Building the Kantorovich potential of three electrons on 8 sites of a honeycomb lattice

A finite lattice model has three electrons, at most one per site. Along two unit vectors at 60°, the sites are A (2,0), B (3,0), C (1,1), D (3,1), E (1,2), F (2,2), G (0,3), H (2,3):

   A B
  C   D
   E F
  G   H

The softened Coulomb pair energy 120/(r + 1) is rounded to w = 60, 44, 40, 33, 30 at squared distances r² = 1, 3, 4, 7, 9. The mean occupations are ρ = A 0.4, B 0.4, C 0.6, D 0.2, E 0.6, F 0.4, G 0.2, H 0.2. A plan is a mixture of configurations (lists of occupied sites) with these means, and V is the least mean repulsion of any plan. No quantum state with these occupations has less.

The pair energies are
   B  C  D  E  F  G  H
A 60 60 44 44 40 33 30
B    44 60 40 44 30 33
C       40 60 44 44 33
D          44 60 33 44
E             60 60 44
F                44 60
G                   40

Given any potential u on the sites, call a configuration's repulsion minus its sum of u its net energy. If c is the lowest of the 56 net energies, averaging gives V ≥ c + Σ u_i ρ_i. Start from the Hartree potential Σ_{j≠i} w_ij ρ_j, rounded: u = A 124, B 117, C 119, D 131, E 123, F 129, G 120, H 112. The lowest is ADG, with c = 110 − 124 − 131 − 120 = −265, so V ≥ −265 + 365.8 = 100.8.

If every lowest configuration has at most k electrons in a set S, but ρ(S) > k, raising u on S by δ gains δ(ρ(S) − k), until a fuller configuration ties. Each step scans many sets for an S with a large gain. It lists the configurations that are lowest, then one that ties with them soonest and its present net energy.
1. S = BCE has ρ = 1.6 but gets none from ADG. CDG has 1 there, at 117 − 119 − 131 − 120 = −253, so δ = 12. Now u = (124, 129, 131, 131, 135, 129, 120, 112), c = −265, V ≥ 120.
2. S = ACEF has ρ = 2 but gets 1 from ADG, CDG. ADE has 2 there, at 132 − 124 − 131 − 135 = −258, so δ = 7. Now u = (131, 129, 138, 131, 142, 136, 120, 112), c = −272, V ≥ 127.
3. S = CEH has ρ = 1.4 but gets at most 1 from ADE, ADG, CDG. BCH has 2 there, at 110 − 129 − 138 − 112 = −269, so δ = 3. Now u = (131, 129, 141, 131, 145, 136, 120, 115), c = −275, V ≥ 128.2.
4. S = EFG has ρ = 1.2 but gets at most 1 from ADE, BCH, CDG. AFG has 2 there, at 117 − 131 − 136 − 120 = −270, so δ = 5. Now u = (131, 129, 141, 131, 150, 141, 125, 115), c = −280, V ≥ 129.2.
5. S = CEH has ρ = 1.4 but gets at most 1 from ADE, AFG, CDG. AEH has 2 there, at 118 − 131 − 150 − 115 = −278, so δ = 2. Now u = (131, 129, 143, 131, 152, 141, 125, 117), c = −282, V ≥ 130.
6. S = BEFG has ρ = 1.6 but gets 1 from ADE, AEH, CDE, CDG. BCF has 2 there, at 132 − 129 − 143 − 141 = −281, so δ = 1. Now u = (131, 130, 143, 131, 153, 142, 126, 117), c = −283, V ≥ 130.6.
7. S = EFG has ρ = 1.2 but gets 1 from ADE, AEH, BCF, BEH, CDE, CDG. AEF has 2 there, at 144 − 131 − 153 − 142 = −282, so δ = 1. Now u = (131, 130, 143, 131, 154, 143, 127, 117), c = −284, V ≥ 130.8.
8. S = ABCEG has ρ = 2.2 but gets 2 from ADE, AEF, AEH, AFG, BCF, BEH, CDE, CDG. BCE has 3 there, at 144 − 130 − 143 − 154 = −283, so δ = 1. Now u = (132, 131, 144, 131, 155, 143, 128, 117), c = −286, V ≥ 131.

The lowest configurations can now be mixed into ρ, and such a plan attains the bound:
probability | configuration | repulsion | sum of u
0.2 | AEF | 44 + 40 + 60 = 144 | 430
0.2 | AEH | 44 + 30 + 44 = 118 | 404
0.2 | BCE | 44 + 40 + 60 = 144 | 430
0.2 | BCF | 44 + 44 + 44 = 132 | 418
0.2 | CDG | 40 + 44 + 33 = 117 | 403
Hence V = 0.2·144 + 0.2·118 + 0.2·144 + 0.2·132 + 0.2·117 = 131, which is 51.72 below the mean field, Σ_{i<j} w_ij ρ_i ρ_j = 182.72. Relative to that 51.72, the gap was 58% initially, 7.7% after step 2, 3.5% after step 4, 0.77% after step 6 and 0.39% after step 7.